A two-dimensional exciton with Rashba coupling in both bands

In effective atomic units, H = ½p² + 0.25(σ_xp_y − σ_yp_x) + 0.2(τ_xp_y − τ_yp_x) − 1/r describes the relative motion at zero total momentum, with Pauli matrices σ and τ for the two carriers and no exchange. Enclose E, the lowest level with J_z = L_z + (σ_z + τ_z)/2 = 2, in the 2D continuum.

Bounds, including intermediate ones, are rounded outwards (lower ones down, upper ones up), and each ε up to which W ≥ 0 is proved is rounded down. Gaps and percentages come from the printed numbers.

Without the attraction, H₀ has the lowest band ½p² − √((0.45p_y)² + (0.45p_x)²). Its minimum is at |p| = 0.45, where the energy is E₀ = −0.45²/2 = −0.10125.

Absorbing the coupling into a matrix gauge field costs at most (0.2025 + 0.2025)/2, so the diamagnetic inequality gives E ≥ −2 − 0.2025 = −2.2025. Giving 0.295p² to the attraction puts its lowest level in this sector, n = 3/2, at −(2/9)/0.59. Then the band of H₀ − 0.295p² starts at −0.45²/0.82 = −81/328. Together, E ≥ −0.6236. From above, the trial function r e^(−λr) with n, m, spin = 3/2, 1, ↑↑ has ⟨H⟩ = 0.5λ² − (2/3)λ, and λ = 0.67 gives E ≤ −0.2222.

To prove E ≥ ε, show that H − ε has no negative eigenvalue. For a share t of the kinetic energy, write H − ε = [t(p² + λ²)/2 − 1/r] + W. The bracket is diagonal in the Sturmians, which are Coulomb functions with the common exponent λ and ⟨1/r⟩ = 1. Its entries are tλn − 1, with n = radial nodes + |m| + ½, so only the first few are negative. If W ≥ 0, then W ≥ WP(PWP)⁻¹PW for any projector P (Aronszajn), and with P on a few Sturmians that leaves a finite matrix. For one function φ, with w = ⟨s, Wφ⟩ on each Sturmian s, the determinant changes sign, so that one negative eigenvalue is lifted, if ⟨φ, Wφ⟩ + Σw²/(tλn − 1) < 0. Sturmians left out of a table have w = 0.

Take t = 0.503, λ = 1 and ε = −0.457. Then the band of H₀ − 0.2515p² starts at −0.45²/0.994 ≥ −0.20373. That is at least ε + tλ²/2 = −0.2055, so W ≥ 0. For the single Sturmian φ with n, m, spin = 3/2, 1, ↑↑,
  Wφ = [0.7455/r − 0.043 + 0.25(σ_xp_y − σ_yp_x) + 0.2(τ_xp_y − τ_yp_x)]φ.
The table has each operator's element between s and φ at λ = 1. By scaling, w is their sum with the weights −0.043, 0.25 and 0.2, plus 0.7455 for s = φ.
s (n, m, spin) | overlap | σ_xp_y − σ_yp_x | τ_xp_y − τ_yp_x | w | tλn − 1 | w²/(tλn − 1)
3/2, 1, ↑↑ | 3/2 | 0 | 0 | 0.6810 | −0.2455 | −1.889
5/2, 1, ↑↑ | −√3/2 | 0 | 0 | 0.03724 | 0.2575 | 0.0054
5/2, 2, ↑↓ | 0 | 0 | √3 | 0.3464 | 0.2575 | 0.4660
5/2, 2, ↓↑ | 0 | √3 | 0 | 0.4330 | 0.2575 | 0.7281
The last column and ⟨φ, Wφ⟩ = 0.6810 add up to −0.0085 < 0. That lifts the bracket's only negative entry, so E ≥ −0.457.

A mixture φ = Σ c·s does better, at t = 0.5, λ = 0.9 and ε = −0.412. Then the band of H₀ − 0.25p² starts at −0.45²/1 = −0.2025. That covers ε + tλ²/2 = −0.2095. With ⟨X⟩ for ⟨s, Xφ⟩ at λ = 0.9,
  w = ⟨s, Wφ⟩ = 0.45·n·c + 0.007⟨1⟩ + 0.25⟨σ_xp_y − σ_yp_x⟩ + 0.2⟨τ_xp_y − τ_yp_x⟩.
s (n, m, spin) | c | ⟨1⟩ | ⟨σ_xp_y − σ_yp_x⟩ | ⟨τ_xp_y − τ_yp_x⟩ | w | tλn − 1 | w²/(tλn − 1)
3/2, 1, ↑↑ | 20 | 33.3333 | −15.5885 | −13.8564 | 7.0649 | −0.325 | −153.58
5/2, 1, ↑↑ | 0 | −17.674 | 0 | 0 | −0.12372 | 0.125 | 0.122
5/2, 2, ↑↓ | −8 | −22.2222 | 10.9545 | 35.3481 | 0.65269 | 0.125 | 3.4080
5/2, 2, ↓↑ | −9 | −25.0000 | 35.3481 | 10.9545 | 0.72793 | 0.125 | 4.2391
7/2, 1, ↑↑ | −1 | −3.8889 | 6.3640 | 5.6569 | 1.1202 | 0.575 | 2.1823
7/2, 2, ↑↓ | 0 | 9.9381 | 0 | 0 | 0.069567 | 0.575 | 0.00842
7/2, 2, ↓↑ | 0 | 11.1803 | 0 | 0 | 0.078262 | 0.575 | 0.0107
7/2, 3, ↓↓ | 4 | 15.5556 | −21.9089 | −24.6475 | −3.9978 | 0.575 | 27.795
9/2, 1, ↑↑ | 0 | 2.1517 | 0 | 0 | 0.015062 | 1.025 | 2.21e-4
9/2, 2, ↑↓ | 0 | 0 | −2.8284 | −2.7386 | −1.2548 | 1.025 | 1.5361
9/2, 2, ↓↑ | 0 | 0 | −2.7386 | −2.8284 | −1.2503 | 1.025 | 1.5251
9/2, 3, ↓↓ | 0 | −5.8794 | 0 | 0 | −0.041156 | 1.025 | 0.00165
Here Σ cw = 112.4 and the last column sums to −112.8. Their total is negative, so E ≥ −0.412.

Now P takes all Sturmians with n ≤ N. The upper bound is Rayleigh–Ritz's in the same shells, with its own λ, and both are checked in interval arithmetic.
N | functions | λ | t | lower | upper | gap/binding | seconds, given λ
3/2 | 1 | 0.95 | 0.53 | −0.455 | −0.22 | 0.77 | 0.007
5/2 | 4 | 0.9 | 0.51 | −0.4159 | −0.360 | 0.18 | 0.007
7/2 | 8 | 0.9 | 0.5 | −0.40755 | −0.4046 | 0.0097 | 0.007
11/2 | 16 | 0.9 | 0.5 | −0.4066424 | −0.406607 | 1.2e-4 | 0.008
15/2 | 24 | 0.9 | 0.5 | −0.406632690 | −0.40663235 | 1.1e-6 | 0.008
21/2 | 36 | 0.9 | 0.5 | −0.40663259918 | −0.40663259888 | 9.8e-10 | 0.009
The binding energy obeys 0.30538259888 ≤ E₀ − E ≤ 0.30538259918, and relative gaps use its lower end. The earlier lower bounds fall short of the best upper one by 588% (diamagnetic inequality), 71% (shared kinetic energy), 16% (one-function projection) and 1.8% (mixture).

Perturbation theory from −2/9 adds −0.205 (|m| = 2) at second order. Its total, −0.4272, is below the best lower bound by 6.7% of the binding energy.

At N = 11/2 and λ = 0.9, a small t leaves more Sturmians with tλn < 1, and a large t makes W ≥ 0 fail sooner:
t | 1/(tλ) | W ≥ 0 is proved up to ε = | lower
0.05 | 22.2 | −0.1269 | none found
0.1 | 11.1 | −0.1530 | none found
0.3 | 3.70 | −0.2662 | −0.406720
0.5 | 2.22 | −0.4050 | −0.4066424
0.75 | 1.48 | −0.7088 | −0.709

The best Ritz function's moments (uncertified), with the first trial's in brackets, are ⟨1/r⟩ ≈ 0.479 (0.447), ⟨r⟩ ≈ 2.72 (2.99), ⟨σ_xp_y − σ_yp_x⟩ ≈ −0.756 (0), ⟨τ_xp_y − τ_yp_x⟩ ≈ −0.726 (0), ⟨σ_z⟩ ≈ 0.426 (1.00) and ⟨σ·τ⟩ ≈ 0.997 (1.00). The weights of abs(m) = 1, 2 and 3 are 0.54633, 0.36764 and 0.08603.

Varying a factor on the coupling:
factor | E₀ | binding at least | at most
0.3 | −0.009113 | 0.23144 | 0.23145
0.7 | −0.04961 | 0.26800 | 0.26801
1 | −0.10125 | 0.30538 | 0.30539
1.4 | −0.1985 | 0.35984 | 0.35985

The sector's lowest level of H + g(σ_xp_y − σ_yp_x) is concave in g, and its slope is the mean ⟨σ_xp_y − σ_yp_x⟩. So the chords between lower bounds at ±g and E ≤ −0.40663259888 enclose that mean.
g | lower at g | lower at −g | mean ≥ | ≤
0.07 | −0.46264644727 | −0.35729230095 | −0.801 | −0.704
0.007 | −0.41195650252 | −0.40137444499 | −0.7606 | −0.7511
0.0008 | −0.40723774298 | −0.40602831401 | −0.7565 | −0.7553